Single positivity conditions for spinless fermions on a graph of seven sites and eight bonds

The c are fermion operators, and n = c†c. There are N particles. Enclose the lowest eigenvalue E₀ of
  (a) H = 6n₁n₂ + 6n₁n₃ + 6n₂n₄ + 6n₃n₄ + 6n₃n₅ + 6n₄n₅ + 2n₅n₆ + 6n₆n₇ + (c†₁c₂ − c†₁c₃ − c†₂c₄ − c†₃c₄ − c†₃c₅ − c†₄c₅ − c†₅c₆ − c†₆c₇ + h.c.); N = 2
  (b) H = 6n₁n₂ + 6n₁n₃ + 6n₂n₄ + 6n₃n₄ + 6n₃n₅ + 6n₄n₅ + 6n₅n₆ + 6n₆n₇ + (c†₁c₂ + c†₁c₃ + c†₂c₄ + c†₃c₄ + c†₃c₅ + c†₄c₅ + c†₅c₆ + c†₆c₇ + h.c.); N = 2

Bounds are rounded outwards (lower ones down, upper ones up). Percentages come from the rounded numbers as printed.

(a) H is unchanged by complex conjugation and the site permutation (1 2)(3 4). Average the ground state over the group that these generate, and write ≃ between operators that then have equal means. Then H ≃ 2c†₁c₂ − 4c†₁c₃ − 2c†₃c₄ − 4c†₃c₅ − 2c†₅c₆ − 2c†₆c₇ + 6n₁n₂ + 12n₁n₃ + 6n₃n₄ + 12n₃n₅ + 2n₅n₆ + 6n₆n₇. The aim is to write this as a constant plus positive multiples of operators P with ⟨P⟩ ≥ 0. Below, |A|² is A†A. The standard conditions D, Q and G are A†A for A made of cc, c†c† and c†c, while T1 and T2 are A†A + AA† for ccc and c†cc.

With inequalities on single sites and bonds, the operators are
  P₁ = 2 − Σn ≃ 2 − 2n₁ − 2n₃ − n₅ − n₆ − n₇ (mean 0)
  P₂ = n₁n₂ (D)
  P₃ = |n₁(1 − n₂) + c†₁c₂|² = n₁ + n₂ − 2n₁n₂ + (c†₁c₂ + h.c.) ≃ 2n₁ + 2c†₁c₂ − 2n₁n₂
  P₄ = n₁n₃ (D)
  P₅ = |n₁(1 − n₃) − c†₁c₃|² = n₁ + n₃ − 2n₁n₃ − (c†₁c₃ + h.c.) ≃ n₁ + n₃ − 2c†₁c₃ − 2n₁n₃
  P₆ = |2n₁(1 − n₃) − c†₁c₃|² = 4n₁ + n₃ − 5n₁n₃ − (2c†₁c₃ + h.c.) ≃ 4n₁ + n₃ − 4c†₁c₃ − 5n₁n₃
  P₇ = n₃n₄ (D)
  P₈ = (1 − n₃)(1 − n₄) = 1 − n₃ − n₄ + n₃n₄ ≃ 1 − 2n₃ + n₃n₄ (Q)
  P₉ = |n₃(1 − n₄) − c†₃c₄|² = n₃ + n₄ − 2n₃n₄ − (c†₃c₄ + h.c.) ≃ 2n₃ − 2c†₃c₄ − 2n₃n₄
  P₁₀ = n₃n₅ (D)
  P₁₁ = |n₃(1 − n₅) − c†₃c₅|² = n₃ + n₅ − 2n₃n₅ − (c†₃c₅ + h.c.) ≃ n₃ + n₅ − 2c†₃c₅ − 2n₃n₅
  P₁₂ = n₅n₆ (D)
  P₁₃ = |n₅(1 − n₆) − 2c†₅c₆|² = n₅ + 4n₆ − 5n₅n₆ − (2c†₅c₆ + h.c.) ≃ n₅ + 4n₆ − 4c†₅c₆ − 5n₅n₆
  P₁₄ = |n₅(1 − n₆) − 3c†₅c₆|² = n₅ + 9n₆ − 10n₅n₆ − (3c†₅c₆ + h.c.) ≃ n₅ + 9n₆ − 6c†₅c₆ − 10n₅n₆
  P₁₅ = n₆n₇ (D)
  P₁₆ = |n₆(1 − n₇) − 2c†₆c₇|² = n₆ + 4n₇ − 5n₆n₇ − (2c†₆c₇ + h.c.) ≃ n₆ + 4n₇ − 4c†₆c₇ − 5n₆n₇
  P₁₇ = |n₆(1 − n₇) − 3c†₆c₇|² = n₆ + 9n₇ − 10n₆n₇ − (3c†₆c₇ + h.c.) ≃ n₆ + 9n₇ − 6c†₆c₇ − 10n₆n₇
Then 86H ≃ 214P₁ + 688P₂ + 86P₃ + 1418P₄ + 88P₅ + 42P₆ + 665P₇ + 23P₈ + 86P₉ + 1376P₁₀ + 172P₁₁ + 392P₁₂ + 40P₁₃ + 2P₁₄ + 766P₁₅ + 22P₁₆ + 14P₁₇ − 451, so E₀ ≥ −451/86 ≥ −5.2442.

Allowing triangles too, the new operators are
  P₁₈ = |n₃(1 − n₅) − 2c†₃c₅|² = n₃ + 4n₅ − 5n₃n₅ − (2c†₃c₅ + h.c.) ≃ n₃ + 4n₅ − 4c†₃c₅ − 5n₃n₅
  P₁₉ = |n₅(1 − n₆) − c†₅c₆|² = n₅ + n₆ − 2n₅n₆ − (c†₅c₆ + h.c.) ≃ n₅ + n₆ − 2c†₅c₆ − 2n₅n₆
  P₂₀ = |c†₃ + c†₄ + c†₅|² = 3 − n₃ − n₄ − n₅ − (c†₃c₄ + c†₃c₅ + c†₄c₅ + h.c.) ≃ 3 − 2n₃ − n₅ − 2c†₃c₄ − 4c†₃c₅
Then 60H ≃ 120P₁ + 480P₂ + 60P₃ + 960P₄ + 120P₅ + 442P₇ + 41P₉ + 890P₁₀ + 70P₁₁ + 255P₁₂ + 15P₁₃ + 510P₁₅ + 30P₁₆ + 6P₁₈ + 30P₁₉ + 19P₂₀ − 297, so E₀ ≥ −4.95.

For an upper bound, take the product (unnormalized; a ket lists its sites' occupations, and its own creation operators stand in the order of those sites):
  |101000⟩ + 2|100100⟩ + 4|100010⟩ + 3|100001⟩ + |010100⟩ + 6|010010⟩ + 6|010001⟩ + |001100⟩ + 5|001010⟩ + 5|001001⟩ + 3|000110⟩ + 5|000101⟩ on sites 1, 3, 4, 5, 6 and 7, with ⟨c†₁c₃⟩ = 11/47, ⟨c†₃c₄⟩ = 61/188, ⟨c†₃c₅⟩ = 12/47, ⟨c†₄c₅⟩ = 21/94, ⟨c†₅c₆⟩ = 19/188, ⟨c†₆c₇⟩ = 22/47, ⟨n₁⟩ = 15/94, ⟨n₁n₃⟩ = ⟨n₃n₄⟩ = ⟨n₆n₇⟩ = 0, ⟨n₄⟩ = 13/47, ⟨n₃n₅⟩ = ⟨n₄n₅⟩ = 1/188, ⟨n₅n₆⟩ = 9/188
  |0⟩ on site 2
The blocks are created one after another. Between two of them, hopping has mean 0, and densities are independent. This gives −2·(11/47) − 2·(61/188) − 2·(12/47) − 2·(21/94) − 2·(19/188) − 2·(22/47) = −151/47 from the hopping and 12·(1/188) + 2·(9/188) = 15/94 from the interaction. So ⟨H⟩ = −287/94 ≤ −3.0531.

Hence −4.95 ≤ E₀ ≤ −3.0531, a gap of 59% of the energy that the trial state gains by hopping (3.213). Numerically (uncertified) E₀ ≈ −3.1174, so the lower bound has 97% of the slack.

(b) Average as before. Then H ≃ 2c†₁c₂ + 4c†₁c₃ + 2c†₃c₄ + 4c†₃c₅ + 2c†₅c₆ + 2c†₆c₇ + 6n₁n₂ + 12n₁n₃ + 6n₃n₄ + 12n₃n₅ + 6n₅n₆ + 6n₆n₇.

With inequalities on single sites and bonds, the operators are
  P₁ = 2 − Σn ≃ 2 − 2n₁ − 2n₃ − n₅ − n₆ − n₇ (mean 0)
  P₂ = n₁n₂ (D)
  P₃ = |n₁(1 − n₂) + c†₁c₂|² = n₁ + n₂ − 2n₁n₂ + (c†₁c₂ + h.c.) ≃ 2n₁ + 2c†₁c₂ − 2n₁n₂
  P₄ = n₁n₃ (D)
  P₅ = |n₁(1 − n₃) + c†₁c₃|² = n₁ + n₃ − 2n₁n₃ + (c†₁c₃ + h.c.) ≃ n₁ + n₃ + 2c†₁c₃ − 2n₁n₃
  P₆ = |2n₁(1 − n₃) + c†₁c₃|² = 4n₁ + n₃ − 5n₁n₃ + (2c†₁c₃ + h.c.) ≃ 4n₁ + n₃ + 4c†₁c₃ − 5n₁n₃
  P₇ = n₃n₄ (D)
  P₈ = (1 − n₃)(1 − n₄) = 1 − n₃ − n₄ + n₃n₄ ≃ 1 − 2n₃ + n₃n₄ (Q)
  P₉ = |n₃(1 − n₄) + c†₃c₄|² = n₃ + n₄ − 2n₃n₄ + (c†₃c₄ + h.c.) ≃ 2n₃ + 2c†₃c₄ − 2n₃n₄
  P₁₀ = n₃n₅ (D)
  P₁₁ = |n₃(1 − n₅) + c†₃c₅|² = n₃ + n₅ − 2n₃n₅ + (c†₃c₅ + h.c.) ≃ n₃ + n₅ + 2c†₃c₅ − 2n₃n₅
  P₁₂ = n₅n₆ (D)
  P₁₃ = |n₅(1 − n₆) + 2c†₅c₆|² = n₅ + 4n₆ − 5n₅n₆ + (2c†₅c₆ + h.c.) ≃ n₅ + 4n₆ + 4c†₅c₆ − 5n₅n₆
  P₁₄ = |n₅(1 − n₆) + 3c†₅c₆|² = n₅ + 9n₆ − 10n₅n₆ + (3c†₅c₆ + h.c.) ≃ n₅ + 9n₆ + 6c†₅c₆ − 10n₅n₆
  P₁₅ = n₆n₇ (D)
  P₁₆ = |n₆(1 − n₇) + 2c†₆c₇|² = n₆ + 4n₇ − 5n₆n₇ + (2c†₆c₇ + h.c.) ≃ n₆ + 4n₇ + 4c†₆c₇ − 5n₆n₇
  P₁₇ = |n₆(1 − n₇) + 3c†₆c₇|² = n₆ + 9n₇ − 10n₆n₇ + (3c†₆c₇ + h.c.) ≃ n₆ + 9n₇ + 6c†₆c₇ − 10n₆n₇
Then 86H ≃ 214P₁ + 688P₂ + 86P₃ + 1418P₄ + 88P₅ + 42P₆ + 665P₇ + 23P₈ + 86P₉ + 1376P₁₀ + 172P₁₁ + 736P₁₂ + 40P₁₃ + 2P₁₄ + 766P₁₅ + 22P₁₆ + 14P₁₇ − 451, so E₀ ≥ −451/86 ≥ −5.2442.

Allowing triangles too, the new operators are
  P₁₈ = n₇
  P₁₉ = |n₅(1 − n₆) + c†₅c₆|² = n₅ + n₆ − 2n₅n₆ + (c†₅c₆ + h.c.) ≃ n₅ + n₆ + 2c†₅c₆ − 2n₅n₆
  P₂₀ = |n₆(1 − n₇) + c†₆c₇|² = n₆ + n₇ − 2n₆n₇ + (c†₆c₇ + h.c.) ≃ n₆ + n₇ + 2c†₆c₇ − 2n₆n₇
  P₂₁ = |c₃ + c₄ + c₅|² = n₃ + n₄ + n₅ + (c†₃c₄ + c†₃c₅ + c†₄c₅ + h.c.) ≃ 2n₃ + n₅ + 2c†₃c₄ + 4c†₃c₅
Then H ≃ 2P₁ + 8P₂ + P₃ + 16P₄ + 2P₅ + 6P₇ + 12P₁₀ + 8P₁₂ + 8P₁₅ + P₁₈ + P₁₉ + P₂₀ + P₂₁ − 4, so E₀ ≥ −4.

For an upper bound, fill the orthogonal orbitals (0, 0, 0, 0, −1, 4, −3) and (1, −1, −1, 1, 0, 0, 0). Then γᵢⱼ = ⟨c†ᵢcⱼ⟩ is the sum of vᵢvⱼ/|v|² over the orbitals v, so γ₁₁ = γ₂₂ = γ₃₃ = γ₄₄ = 1/4, γ₅₅ = 1/26, γ₆₆ = 8/13, γ₇₇ = 9/26, γ₁₂ = γ₁₃ = γ₂₄ = γ₃₄ = −1/4, γ₃₅ = γ₄₅ = 0, γ₅₆ = −2/13, γ₆₇ = −6/13. By Wick's theorem, ⟨nᵢnⱼ⟩ = γᵢᵢγⱼⱼ − γᵢⱼ², so ⟨n₁n₂⟩ = ⟨n₁n₃⟩ = ⟨n₂n₄⟩ = ⟨n₃n₄⟩ = ⟨n₅n₆⟩ = ⟨n₆n₇⟩ = 0, ⟨n₃n₅⟩ = ⟨n₄n₅⟩ = 1/104. This gives 8·(−1/4) + 2·(−2/13) + 2·(−6/13) = −42/13 from the hopping and 12·(1/104) = 3/26 from the interaction. So ⟨H⟩ = −81/26 ≤ −3.1153.

Hence −4 ≤ E₀ ≤ −3.1153, a gap of 27% of the energy that the trial state gains by hopping (3.231). Numerically E₀ ≈ −3.2627, so the lower bound has 83% of the slack.